Bounds on ground-state correlations in the spinless t–V model on a chain with triangles, four-rings and four sites per cell at n = 1/2

Spinless fermions move on an infinite one-dimensional lattice with sites A, B, C and D in each cell. Each cell's bonds, with the far end's cell offset in brackets, are of five types:
  α: A–B, A–D
  β: A–C
  γ: B–D
  δ: A–A(1)
  ζ: C–C(1)
Coordination numbers are 5 for A, 2 for B and D, and 3 for C.

  H = Σ_bonds [−t T_ij + V q_i q_j],

with T_ij = c†_i c_j + h.c. and q_i = n_i − ½. Here t = 1 and V = −1. There are n = 1/2 fermions per site, or 2 per cell, and e is the ground-state energy per site. What can be proved about ⟨q(B0) q(D0)⟩ and ⟨T(C0,C1)⟩ and about other local means, in any ground state averaged over the translations and point symmetries of H? Sites are named by position, so B1 is site B of cell 1.

Bounds and proved ranges are rounded outwards (lower ends down, upper ends up). Percentages and ratios come from the printed numbers.

The state's expectation values (moments) have the given density, and obey four more kinds of constraint. Minimizing and maximizing a mean over all symmetric moments that do so is a semidefinite program, whose dual certifies the range.

Positivity: ⟨O†O⟩ ≥ 0 for every O on one bond, and for all linear combinations of the following. Operators are taken from windows: those of radius 0 to 4, counted in bonds, around the site B0 hold 1, 3, 6, 14 and 22 sites. The largest supplies c_i. That of radius 3 supplies n_i; c†_i c_j; c_i c_j; q_i c_j. Here a pair i, j is a bond. Adjoints are included. Positivity is also imposed for all O on the sites A0 B0 C0 D0 A1 C1. These involve 556 moments and give e ≥ −0.6497.

Energy: a ground state lies below every trial state. Uncorrelated sites, filled at random, have energy 0. A Hartree–Fock state with about equal densities on equivalent sites gives e ≤ −0.6204. Matrix-product states of bond dimension 16, 40 and 100 give e ≤ −0.6242, −0.6269 and −0.6276. So the moments' energy is held below −0.6276.

Stationarity: ⟨[H, O]⟩ = 0 for every number-conserving O. A search among O of low degree gave 17 independent equations with no new moments, raising the bound to −0.6482. Of four simple examples, the three most violated without stationarity follow.
O = c†_i c_j − h.c., with i = B0, j = A0, gives after merging equivalent terms
  −2⟨q(A0)⟩ + 2⟨q(B0)⟩ − ⟨T(A0,B0)⟩ + ⟨T(B0,C0)⟩ + ⟨T(B0,D0)⟩ + 2⟨T(B0,A1)⟩ + ⟨q(C0) T(A0,B0)⟩ + 2⟨q(A1) T(A0,B0)⟩ = 0.
From the best trial state's unrounded means these terms are about −0.04, −0.20, −0.40, −0.10, 0.80, −0.19, 0.08 and 0.05, which cancel to two decimals. Without stationarity, the moments found at the lowest and highest ⟨q(B0) q(D0)⟩ make it 0.36 and −0.29.
O = q_k c†_i c_j − h.c., with i = B0, j = A0, k = D0, gives after merging equivalent terms
  −2⟨q(A0) q(B0)⟩ + 2⟨q(B0) q(D0)⟩ + ⟨q(A0) T(B0,D0)⟩ − ⟨q(B0) T(A0,D0)⟩ + ⟨q(B0) T(C0,D0)⟩ + 2⟨q(B0) T(D0,A1)⟩ + ⟨q(B0) q(C0) T(A0,D0)⟩ + 2⟨q(B0) q(A1) T(A0,D0)⟩ = 0.
From the best trial state's unrounded means these terms are about 0.0823, −0.3013, −0.0622, 0.2016, 0.0476, 0.0959, −0.0414 and −0.0225, which cancel to four decimals. Without stationarity, the moments found at the lowest and highest ⟨q(B0) q(D0)⟩ make it −0.18 and 0.16.
O = c†_i c_j − h.c., with i = C0, j = A0, gives after merging equivalent terms
  −2⟨q(A0)⟩ + 2⟨q(C0)⟩ + 2⟨T(B0,C0)⟩ + 2⟨q(B0) T(A0,C0)⟩ + 2⟨q(A1) T(A0,C0)⟩ − 2⟨q(C1) T(A0,C0)⟩ = 0.
From the best trial state's unrounded means these terms are about −0.040, 0.357, −0.191, −0.034, 0.042 and −0.134, which cancel to three decimals.

Stability: the state is a ground state of H − μN for some chemical potential μ, so ⟨O†[H − μN, O]⟩ ≥ 0. This is imposed for linear combinations of one-site operators from the window of radius 3. Since μ is unknown, they have to conserve N. For Hermitian O it is the sum rule ⟨[O, [H, O]]⟩ ≥ 0:
  O = q(B0) gives ⟨T(A0,B0)⟩ + ⟨T(B0,D0)⟩ ≥ 0.

The table has the proved ranges as constraints are added, and then as some are weakened again.
constraints | ⟨q(B0) q(D0)⟩ | ⟨T(C0,C1)⟩ | seconds
single bonds and energy | −0.250 to 0.250 | −0.994 to 1.000 | 0.1
positivity and energy | −0.217 to 0.053 | 0.230 to 0.638 | 2
+ stationarity | −0.190 to 0.029 | 0.252 to 0.623 | 3
+ stability | −0.190 to 0.029 | 0.252 to 0.623 | 3
all four, with the mean-field ceiling −0.6204 | −0.193 to 0.047 | 0.198 to 0.633 | 3
no energy ceiling | −0.250 to 0.250 | −0.136 to 0.667 | 2
no energy ceiling and no stability | −0.250 to 0.250 | −0.667 to 0.667 | 2
For ⟨q(B0) q(D0)⟩, stationarity narrows the range by 19%. With no ceiling it is 2.3 times as wide. For ⟨T(C0,C1)⟩, stationarity narrows the range by 9.1%. With no ceiling it is 2.2 times as wide, and there stability cuts 40% of the range.

With all constraints, the proved ranges are these, beside uncertified values.
mean | bonds apart | proved range | best trial state | mean field
⟨q(C0)⟩ | 0 | −0.086 to 0.282 | 0.179 | 0.190
⟨q(A0)⟩ | 0 | −0.092 to 0.084 | 0.020 | 0.015
⟨q(B0)⟩ | 0 | −0.135 to 0.067 | −0.099 | −0.103
⟨T(C0,C1)⟩ | 1 | 0.252 to 0.623 | 0.435 | 0.439
⟨T(A0,A1)⟩ | 1 | 0.168 to 0.476 | 0.376 | 0.380
⟨T(B0,D0)⟩ | 1 | 0.416 to 0.880 | 0.801 | 0.795
⟨T(A0,B0)⟩ | 1 | 0.300 to 0.513 | 0.403 | 0.415
⟨T(A0,C0)⟩ | 1 | 0.196 to 0.483 | 0.350 | 0.350
⟨T(B0,C0)⟩ | 2 | −0.213 to 0.070 | −0.095 | −0.096
⟨T(A0,C1)⟩ | 2 | −0.132 to 0.132 | −0.063 | −0.066
⟨q(B0) q(D0)⟩ | 1 | −0.190 to 0.029 | −0.151 | −0.147
⟨q(A0) q(B0)⟩ | 1 | −0.058 to 0.034 | −0.041 | −0.045
⟨q(A0) q(C0)⟩ | 1 | −0.070 to 0.071 | −0.007 | −0.028
⟨q(A0) q(A1)⟩ | 1 | −0.070 to 0.094 | −0.018 | −0.036
⟨q(C0) q(C1)⟩ | 1 | −0.110 to 0.104 | −0.0004 | −0.012
⟨q(A0) q(A2)⟩ | 2 | −0.108 to 0.124 | −0.007 | −0.002

The ranges exclude none of the mean-field values. The energy itself is known to 3.3% of the 0.6276 gained over the uncorrelated sites: −0.6482 ≤ e ≤ −0.6276.